Is Seidl's plan optimal for three electrons with a softened Coulomb repulsion?

On a continuous line, the unit cells from x = 0 to 13 have constant densities ρ = A 0.25, B 0.35, C 0.3, D 0.25, E 0.15, F 0.1, G 0.1, H 0.2, J 0.3, K 0.35, L 0.3, M 0.2, P 0.15. Pairs at distance d repel with w = 1/√(d² + 30.25). V is the least mean repulsion of any plan, a joint distribution of the 3 positions with density ρ.

Bounds on V are rounded outwards (lower ones down, upper ones up), and percentages come from the printed numbers. Numbers after “at least” are rounded down, and those after “within” up, as is the constant κ.

With ∫xρ = 18.85 and ∫x²ρ = 163.800, the mean d² of a pair is at most (163.800 − 355.323/3) ≈ 45.36, which would need a fixed centre of mass. As w is falling and convex in d², V ≥ 0.345.

The running totals of ρ are 0.25, 0.6, 0.9, 1.15, 1.3, 1.4, 1.5, 1.7, 2, 2.35, 2.65, 2.85, 3. Seidl's plan puts particles where they reach t, t + 1 and t + 2, for t uniform in (0, 1), moving linearly through
t | positions | repulsion, at the unrounded positions
0 | 0, 3.4, 9 | 0.377
0.15 | 0.6, 4, 9.43 | 0.380
0.25 | 1, 4.67, 9.71 | 0.382
0.3 | 1.14, 5, 9.86 | 0.382
0.35 | 1.29, 5.5, 10 | 0.382
0.4 | 1.43, 6, 10.17 | 0.382
0.5 | 1.71, 7, 10.5 | 0.381
0.6 | 2, 7.5, 10.83 | 0.380
0.65 | 2.17, 7.75, 11 | 0.380
0.7 | 2.33, 8, 11.25 | 0.379
0.85 | 2.83, 8.5, 12 | 0.374
0.9 | 3, 8.67, 12.33 | 0.370
1 | 3.4, 9, 13 | 0.365
Integrating over t gives V ≤ 0.37813259. The plan would be optimal if w were convex in d, but w is concave below d ≈ 3.89. The tangent at d = 7 stays under w down to 0, and using it on that stretch makes w convex and gives V ≥ 0.37034150. The two differ because neighbours come within 3.25.

A plan on cell centres becomes a continuous one, with the same distances, when all particles slide together across their cells. This one gives V ≤ 0.37692:
probability | cells | d | repulsion, rounded
0.05 | AEK | 4, 9, 5 | 0.147043 + 0.094809 + 0.134535 = 0.376387
0.1 | AEL | 4, 10, 6 | 0.147043 + 0.087622 + 0.122859 = 0.357524
0.1 | AFL | 5, 10, 5 | 0.134535 + 0.087622 + 0.134535 = 0.356692
0.05 | BGM | 5, 10, 5 | 0.134535 + 0.087622 + 0.134535 = 0.356692
0.3 | BJK | 7, 8, 1 | 0.112331 + 0.103005 + 0.178885 = 0.394221
0.05 | CDL | 1, 8, 7 | 0.178885 + 0.103005 + 0.112331 = 0.394221
0.05 | CGM | 4, 9, 5 | 0.147043 + 0.094809 + 0.134535 = 0.376387
0.05 | CHM | 5, 9, 4 | 0.134535 + 0.094809 + 0.147043 = 0.376387
0.15 | CHP | 5, 10, 5 | 0.134535 + 0.087622 + 0.134535 = 0.356692
0.05 | DDL | 0, 7, 7 | 0.181818 + 0.112331 + 0.112331 = 0.406480
0.05 | DDM | 0, 8, 8 | 0.181818 + 0.103005 + 0.103005 = 0.387828

For a lower bound, take any plan and round each coordinate up or down at random, independently and without bias, to a mesh of spacing h. That adds a variance of h²/6 on average, so if w″ ≤ κ the repulsion rises by at most κh²/6 for each pair, or κh²/2 in all. Here w″ peaks at d² = 45.375, and κ = 0.00122 suffices. Whatever the plan, each cell's weight goes equally to its ends, giving node occupations m. So for any potential u on the nodes, the rounded plan costs at least the mesh bound, Σmu + min(repulsion − Σu), minimized over all their configurations. For h = 1, with an optimal u rounded:
x = 0, 1, 2, 3, 4, 5, 6, 7, 8, 9, 10, 11, 12, 13: m = 0.125, 0.3, 0.325, 0.275, 0.2, 0.125, 0.1, 0.15, 0.25, 0.325, 0.325, 0.25, 0.175, 0.075; u = 0.01606, 0.03576, 0.05447, 0.07245, 0.07989, 0.07906, 0.07906, 0.07985, 0.08068, 0.07423, 0.05802, 0.03832, 0.01882, 0
Rounded down, Σmu is 0.172130 and the minimum is 0.203546, with particles at 1, 5 and 10.

Finer meshes, with upper bounds from sliding plans across cells of side h (the best of which stands for V in gap/V), give
h | nodes | mesh bound | κh²/2, rounded up | V ≥ | V ≤ | gap/V | time
1 | 14 | 0.37567 | 0.00061 | 0.37506 | 0.37692 | 0.49% | 0.01 s
1/2 | 27 | 0.37602 | 0.00016 | 0.37586 | 0.37639 | 0.14% | 0.02 s
1/4 | 53 | 0.376134 | 0.000039 | 0.376095 | 0.376224 | 0.034% | 0.03 s
1/8 | 105 | 0.376155 | 0.000010 | 0.376145 | 0.376183 | 0.010% | 0.1 s
1/16 | 209 | 0.3761654 | 0.0000024 | 0.3761630 | 0.3761700 | 0.0019% | 0.5 s
1/32 | 417 | 0.37616664 | 0.00000060 | 0.37616604 | 0.37616801 | 0.00052% | 4 s

In the finest mesh plan, particles can coincide, and the centre of mass has variance 0.74, against 1.6 in Seidl's. A particle's mean distance to its nearest neighbour, by its cell, is (uncertified)
cell | A | B | C | D | E | F | G | H | J | K | L | M | P
Seidl's plan | 3.45 | 4.69 | 5.64 | 4.29 | 3.61 | 4.15 | 3.83 | 3.34 | 3.56 | 5.24 | 3.69 | 3.34 | 3.75
mesh plan | 4.48 | 6.48 | 4.44 | 0.52 | 4.06 | 4.68 | 4.70 | 4.49 | 1.53 | 2.21 | 5.99 | 4.56 | 4.60

The best of these bounds are 0.37616604 ≤ V ≤ 0.37616801, so Seidl's plan is too high by at least 0.52%. Changing the range in w = 1/√(d² + s), and taking the better of the mesh h = 1/16 and the bounds from Seidl's plan:
s | V ≥ | V ≤ | Seidl's plan | which is
2.25 | 0.5496 | 0.5497 | 0.5497 | optimal, as the tangent at d = 1.91 leaves w unchanged at all its distances
12.25 | 0.460838 | 0.460860 | 0.460860 | within 0.0048%, but not proved optimal
81 | 0.27446 | 0.27447 | 0.27760 | too high by at least 1.1%
272.25 | 0.16903 | 0.16904 | 0.17017 | too high by at least 0.66%